Kambe's coupling scheme for a Heisenberg magnet on a graph of six sites and nine bonds

Site i has spin sᵢ and spin vector Sᵢ (ħ = 1). Find the lowest eigenvalue E₀, and the fields h at which the magnetization jumps when −hΣᵢ Sᵢᶻ is added, for
  (a) H = 2S₁·S₂ + 3S₁·S₅ + 3S₁·S₆ + 3S₂·S₅ + 3S₂·S₆ + 3S₃·S₅ + 3S₃·S₆ + 3S₄·S₅ + 3S₄·S₆, with all spins 1
  (b) H = S₁·S₂ + 3S₁·S₅ + 3S₁·S₆ + 3S₂·S₅ + 3S₂·S₆ + 3S₃·S₅ + 3S₃·S₆ + 3S₄·S₅ + 3S₄·S₆, with all spins 1/2
  (c) H = −S₁·S₂ + 3S₁·S₅ + 3S₁·S₆ + 3S₂·S₅ + 3S₂·S₆ + 3S₃·S₅ + 3S₃·S₆ + 3S₄·S₅ + 3S₄·S₆, with spin 1 on sites 1, 2, 5 and 6; 2 on sites 3 and 4

(a) Let A = S₁ + S₂, B = S₃ + S₄, C = A + B, D = S₅ + S₆, S = C + D. Then
  H = 2S₁·S₂ + 3C·D = A² − (3/2)C² − (3/2)D² + (3/2)S² − 4.
These squares commute, a group of spin p has the square p(p + 1), and only the triangle rule ties their spins. For each spin of each group, keep the least sum of the terms within it, with the spins of its two parts that reach it:
  For A, spin 0 gives 0; 1 gives 2; 2 gives 6
  For B, spin 0 gives 0; 1 gives 0; 2 gives 0
  For C, spin 0 from (0, 0) gives 0; 1 from (0, 1) gives −3; 2 from (0, 2) gives −9; 3 from (1, 2) gives 2 − 18 = −16; 4 from (2, 2) gives 6 − 30 = −24
  For D, spin 0 gives 0; 1 gives −3; 2 gives −9
  For S, spin 0 from (2, 2) gives −9 − 9 = −18; 1 from (3, 2) gives −16 − 9 + 3 = −22; 2 from (4, 2) gives −24 − 9 + 9 = −24; 3 from (4, 2) gives −24 − 9 + 18 = −15; 4 from (4, 2) gives −24 − 9 + 30 = −3; 5 from (4, 2) gives −24 − 9 + 45 = 12; 6 from (4, 2) gives −24 − 9 + 63 = 30

So E₀ = −24 − 4 = −28, at total spin 2. Minimizing each square separately would give −43, 54% too low. The slopes of the lower convex hull of the last line are the fields: the magnetization jumps to 3 at h = 9, to 4 at h = 12, to 5 at h = 15 and to 6 at h = 18.

(b) With the same groups,
  H = S₁·S₂ + 3C·D = (1/2)A² − (3/2)C² − (3/2)D² + (3/2)S² − 3/4.
The least partial sums are
  For A, spin 0 gives 0; 1 gives 1
  For B, spin 0 gives 0; 1 gives 0
  For C, spin 0 from (0, 0) gives 0; 1 from (0, 1) gives −3; 2 from (1, 1) gives 1 − 9 = −8
  For D, spin 0 gives 0; 1 gives −3
  For S, spin 0 from (1, 1) gives −3 − 3 = −6; 1 from (2, 1) gives −8 − 3 + 3 = −8; 2 from (2, 1) gives −8 − 3 + 9 = −2; 3 from (2, 1) gives −8 − 3 + 18 = 7

So E₀ = −8 − 3/4 = −35/4, at total spin 1. Minimizing each square separately would give −51/4, 46% too low. The magnetization jumps to 2 at h = 6 and to 3 at h = 9.

(c) With the same groups,
  H = −S₁·S₂ + 3C·D = −(1/2)A² − (3/2)C² − (3/2)D² + (3/2)S² + 2.
The least partial sums are
  For A, spin 0 gives 0; 1 gives −1; 2 gives −3
  For B, spin 0 gives 0; 1 gives 0; 2 gives 0; 3 gives 0; 4 gives 0
  For C, spin 0 from (2, 2) gives −3; 1 from (2, 1) gives −3 − 3 = −6; 2 from (2, 0) gives −3 − 9 = −12; 3 from (2, 1) gives −3 − 18 = −21; 4 from (2, 2) gives −3 − 30 = −33; 5 from (2, 3) gives −3 − 45 = −48; 6 from (2, 4) gives −3 − 63 = −66
  For D, spin 0 gives 0; 1 gives −3; 2 gives −9
  For S, spin 0 from (2, 2) gives −12 − 9 = −21; 1 from (3, 2) gives −21 − 9 + 3 = −27; 2 from (4, 2) gives −33 − 9 + 9 = −33; 3 from (5, 2) gives −48 − 9 + 18 = −39; 4 from (6, 2) gives −66 − 9 + 30 = −45; 5 from (6, 2) gives −66 − 9 + 45 = −30; 6 from (6, 2) gives −66 − 9 + 63 = −12; 7 from (6, 2) gives −66 − 9 + 84 = 9; 8 from (6, 2) gives −66 − 9 + 108 = 33

So E₀ = −45 + 2 = −43, at total spin 4. Minimizing each square separately would give −73, 70% too low. The magnetization jumps to 5 at h = 15, to 6 at h = 18, to 7 at h = 21 and to 8 at h = 24.